Where Temple's bound loses for ¹A₁g, ³Eu and ¹Eu in two electrons on charges 1/2, 3/2, 3/2, 3/2 and 3/2 (centred square, R = 1.5 bohr)

Two electrons move in the continuum around fixed point charges: X(2), X(3), X(4) and X(5) go round a square, at a distance R from X(1) at its centre, where R = 1.5. In atomic units Ĥ = h₁ + h₂ + 1/r₁₂, with h = −∇²/2 − (1/2)/r_X(1) − (3/2)/r_X(2) − (3/2)/r_X(3) − (3/2)/r_X(4) − (3/2)/r_X(5). Energies omit the Coulomb energy among the centres, 4·(3/4)/1.5 + 4·(9/4)/2.121 + 2·(9/4)/3 ≈ 7.743. The point group is D4h, with X(1) at (0, 0, 0) and X(2) at (1.50, 0, 0) and the others placed by symmetry. In each of the sectors ¹A₁g (totally symmetric), ³Eu (transforming like x) and ¹Eu, the levels are E₀ ≤ E₁ ≤ …, with each multiplet counted once. How is a trial function's residual spread over kinetic energy, and what does weighting it gain?

Bounds are rounded outwards (lower ones and ρ down, upper ones up), and gaps and percentages come from the printed numbers. Gaps, w and w·m are rounded up, and shares of ‖r‖² down.

Certified lower bounds on the levels of h include −3.901 (1a₁g), −3.302 (1eu), −2.840 (1b₁g) and −2.272 (2a₁g). Their sums bound the levels of Ĥ, as the repulsion is positive. Bazley's projection, 1/r₁₂ ≥ (Q r₁₂ Q)⁻¹ with Q spanned by the pairs of 35 orbitals, restores part of it:

sector | some low configurations without repulsion | Bazley's E₀ ≥ | Bazley's E₁ ≥
¹A₁g | (1a₁g)² −7.802, (1eu)² −6.604, 1a₁g 2a₁g −6.173 | −7.171 | −5.992
³Eu | 1a₁g 1eu −7.203, 1eu 1b₁g −6.142, 1eu 2a₁g −5.574 | −6.748 | −5.738
¹Eu | 1a₁g 1eu −7.203, 1eu 1b₁g −6.142, 1eu 2a₁g −5.574 | −6.518 | −5.492

For a normalized ψ of K symmetrized correlated Gaussians, λ = ⟨Ĥ⟩ is an upper bound and r = (Ĥ − λ)ψ is the residual. If λ < ρ ≤ E₁, then (Ĥ − E₀)(Ĥ − ρ) ≥ 0, which gives Temple's E₀ ≥ λ − ‖r‖²/(ρ − λ). Even with half its kinetic energy, h is certified to stay above −5.3. So with T the electrons' kinetic energy and any s > 0, Ĥ + c ≥ (T + s)/2 for c = 10.6 + s/2. Dividing the product by Ĥ + c discounts the residual's short wavelengths, and gives the weighted bound E₀ ≥ λ − μ(ρ + c)/(ρ − λ) for a certified μ ≥ 2⟨r|(T + s)⁻¹|r⟩. Both norms are rounded up far enough to cover the rounding of λ.

Both norms come from m(t) = ⟨r|exp(−tT)|r⟩, in which kinetic energies above about 1/t are damped: ‖r‖² = m(0), and μ must be at least 2∫exp(−st)m(t)dt over t > 0. That integrand is convex, so trapezoids overestimate it, and any μ ≥ Σ w·m will do. The weight w is exp(−st) times the lengths of the intervals beside t, with 2/s for the unbounded one. Each sector's first table has m for several bases, and that sum for the largest, all rounded up. Its second compares some smaller bases' gaps with their error, estimated by the height δ of their λ above the best one.

¹A₁g has ρ = −5.992, s = 2 and c = 11.6:

t | m, K = 8 | m, K = 32 | m, K = 128 | w | w·m
0 | 0.876 | 0.280 | 0.0429 | 2.00×10⁻⁵ | 8.58×10⁻⁷
2×10⁻⁵ | not computed | not computed | 0.00327 | 0.000100 | 3.27×10⁻⁷
0.0001 | not computed | 0.0716 | 0.00110 | 0.000480 | 5.28×10⁻⁷
0.0005 | not computed | 0.0255 | 0.000313 | 0.00190 | 5.95×10⁻⁷
0.002 | 0.223 | 0.00983 | 0.000107 | 0.00947 | 1.02×10⁻⁶
0.01 | 0.121 | 0.00305 | 2.94×10⁻⁵ | 0.0471 | 1.39×10⁻⁶
0.05 | 0.0344 | 0.000772 | 6.41×10⁻⁶ | 0.172 | 1.11×10⁻⁶
0.2 | 0.00509 | 0.000127 | 9.09×10⁻⁷ | 0.637 | 5.80×10⁻⁷
1 | 0.000447 | 1.09×10⁻⁵ | 4.18×10⁻⁸ | 0.244 | 1.02×10⁻⁸

The sum is at most 6.42×10⁻⁶. With μ = 6.42×10⁻⁶ and λ = −7.1543975 the gap is 6.42×10⁻⁶·5.608/1.1623975 ≤ 0.0000310, against Temple's 0.0429/1.1623975 ≤ 0.0370. So E₀ ∈ [−7.1544285, −7.1543975].

K | λ | δ | ‖r‖² | μ | Temple gap/δ | weighted gap/δ
2 | −7.089 | 0.0654 | 2.08 | 0.117 | 29 | 9.1
4 | −7.124 | 0.0304 | 1.59 | 0.0613 | 46 | 10
8 | −7.1459 | 0.00850 | 0.876 | 0.0189 | 89 | 11
16 | −7.1529 | 0.00150 | 0.559 | 0.00357 | 321 | 11
32 | −7.15418 | 0.000218 | 0.280 | 0.000565 | 1105 | 13

³Eu has ρ = −5.738, s = 2 and c = 11.6:

t | m, K = 16 | m, K = 64 | m, K = 256 | w | w·m
0 | 0.916 | 0.174 | 0.0279 | 5.00×10⁻⁶ | 1.40×10⁻⁷
5×10⁻⁶ | not computed | not computed | 0.00185 | 2.00×10⁻⁵ | 3.70×10⁻⁸
2×10⁻⁵ | not computed | not computed | 0.000849 | 9.50×10⁻⁵ | 8.07×10⁻⁸
0.0001 | not computed | 0.0184 | 0.000316 | 0.000480 | 1.52×10⁻⁷
0.0005 | 0.298 | 0.00662 | 0.000114 | 0.00190 | 2.17×10⁻⁷
0.002 | 0.115 | 0.00281 | 4.76×10⁻⁵ | 0.00947 | 4.51×10⁻⁷
0.01 | 0.0391 | 0.000979 | 1.48×10⁻⁵ | 0.0471 | 6.98×10⁻⁷
0.05 | 0.0111 | 0.000241 | 3.13×10⁻⁶ | 0.172 | 5.39×10⁻⁷
0.2 | 0.00218 | 3.70×10⁻⁵ | 4.17×10⁻⁷ | 0.637 | 2.66×10⁻⁷
1 | 0.000102 | 1.65×10⁻⁶ | 2.28×10⁻⁸ | 0.244 | 5.57×10⁻⁹

The sum is at most 2.59×10⁻⁶. With μ = 2.59×10⁻⁶ and λ = −6.7432147 the gap is 2.59×10⁻⁶·5.862/1.0052147 ≤ 0.0000152, against Temple's 0.0279/1.0052147 ≤ 0.0278. So E₀ ∈ [−6.7432299, −6.7432147].

K | λ | δ | ‖r‖² | μ | Temple gap/δ | weighted gap/δ
2 | −6.634 | 0.109 | 2.77 | 0.171 | 28 | 10
4 | −6.700 | 0.0432 | 2.11 | 0.0777 | 51 | 11
8 | −6.731 | 0.0122 | 1.57 | 0.0267 | 130 | 13
16 | −6.7399 | 0.00331 | 0.916 | 0.00728 | 276 | 13
32 | −6.74266 | 0.000555 | 0.343 | 0.00141 | 615 | 15

¹Eu has ρ = −5.492, s = 2 and c = 11.6:

t | m, K = 16 | m, K = 64 | m, K = 256 | w | w·m
0 | 1.05 | 0.238 | 0.0442 | 5.00×10⁻⁶ | 2.21×10⁻⁷
5×10⁻⁶ | not computed | not computed | 0.00529 | 2.00×10⁻⁵ | 1.06×10⁻⁷
2×10⁻⁵ | not computed | not computed | 0.00183 | 9.50×10⁻⁵ | 1.74×10⁻⁷
0.0001 | not computed | 0.0411 | 0.000598 | 0.000480 | 2.88×10⁻⁷
0.0005 | 0.419 | 0.0159 | 0.000206 | 0.00190 | 3.92×10⁻⁷
0.002 | 0.181 | 0.00579 | 7.79×10⁻⁵ | 0.00947 | 7.38×10⁻⁷
0.01 | 0.0586 | 0.00169 | 2.45×10⁻⁵ | 0.0471 | 1.16×10⁻⁶
0.05 | 0.0169 | 0.000419 | 6.03×10⁻⁶ | 0.172 | 1.04×10⁻⁶
0.2 | 0.00341 | 6.31×10⁻⁵ | 9.28×10⁻⁷ | 0.637 | 5.92×10⁻⁷
1 | 0.000175 | 3.73×10⁻⁶ | 3.65×10⁻⁸ | 0.244 | 8.91×10⁻⁹

The sum is at most 4.72×10⁻⁶. With μ = 4.72×10⁻⁶ and λ = −6.4893374 the gap is 4.72×10⁻⁶·6.108/0.9973374 ≤ 0.0000290, against Temple's 0.0442/0.9973374 ≤ 0.0444. So E₀ ∈ [−6.4893664, −6.4893374].

K | λ | δ | ‖r‖² | μ | Temple gap/δ | weighted gap/δ
2 | −6.350 | 0.139 | 2.72 | 0.220 | 23 | 11
4 | −6.437 | 0.0523 | 2.26 | 0.0978 | 46 | 12
8 | −6.468 | 0.0213 | 1.82 | 0.0419 | 88 | 12
16 | −6.4844 | 0.00494 | 1.05 | 0.0110 | 214 | 14
64 | −6.48921 | 0.000127 | 0.238 | 0.000322 | 1879 | 16

At most 2.72 m(t) of ‖r‖² can lie at kinetic energies T < 1/t, so the rest lies higher. That share is shown for the largest basis, using a lower bound on its ‖r‖². The table also gives the factors by which the error and the two norms fall as K grows, and the enclosure's width relative to the ionization energy (the ion's ground energy, from a separate trial function, less this level's upper bound: −3.900 + 7.154 = 3.254 for ¹A₁g, −3.900 + 6.743 = 2.843 for ³Eu, −3.900 + 6.489 = 2.589 for ¹Eu).

sector | share of ‖r‖² | K | δ falls by | μ by | ‖r‖² by | width | seconds for the largest basis
¹A₁g | 1 − 2.72·0.00327/0.0428 ≥ 79% at T > 50000 | 8 → 32 | 39 | 33 | 3.1 | 0.00095% | 49
³Eu | 1 − 2.72·0.00185/0.0277 ≥ 81% at T > 200000 | 8 → 32 | 22 | 19 | 4.6 | 0.00053% | 110
¹Eu | 1 − 2.72·0.00183/0.0441 ≥ 88% at T > 50000 | 8 → 64 | 168 | 130 | 7.6 | 0.0011% | 110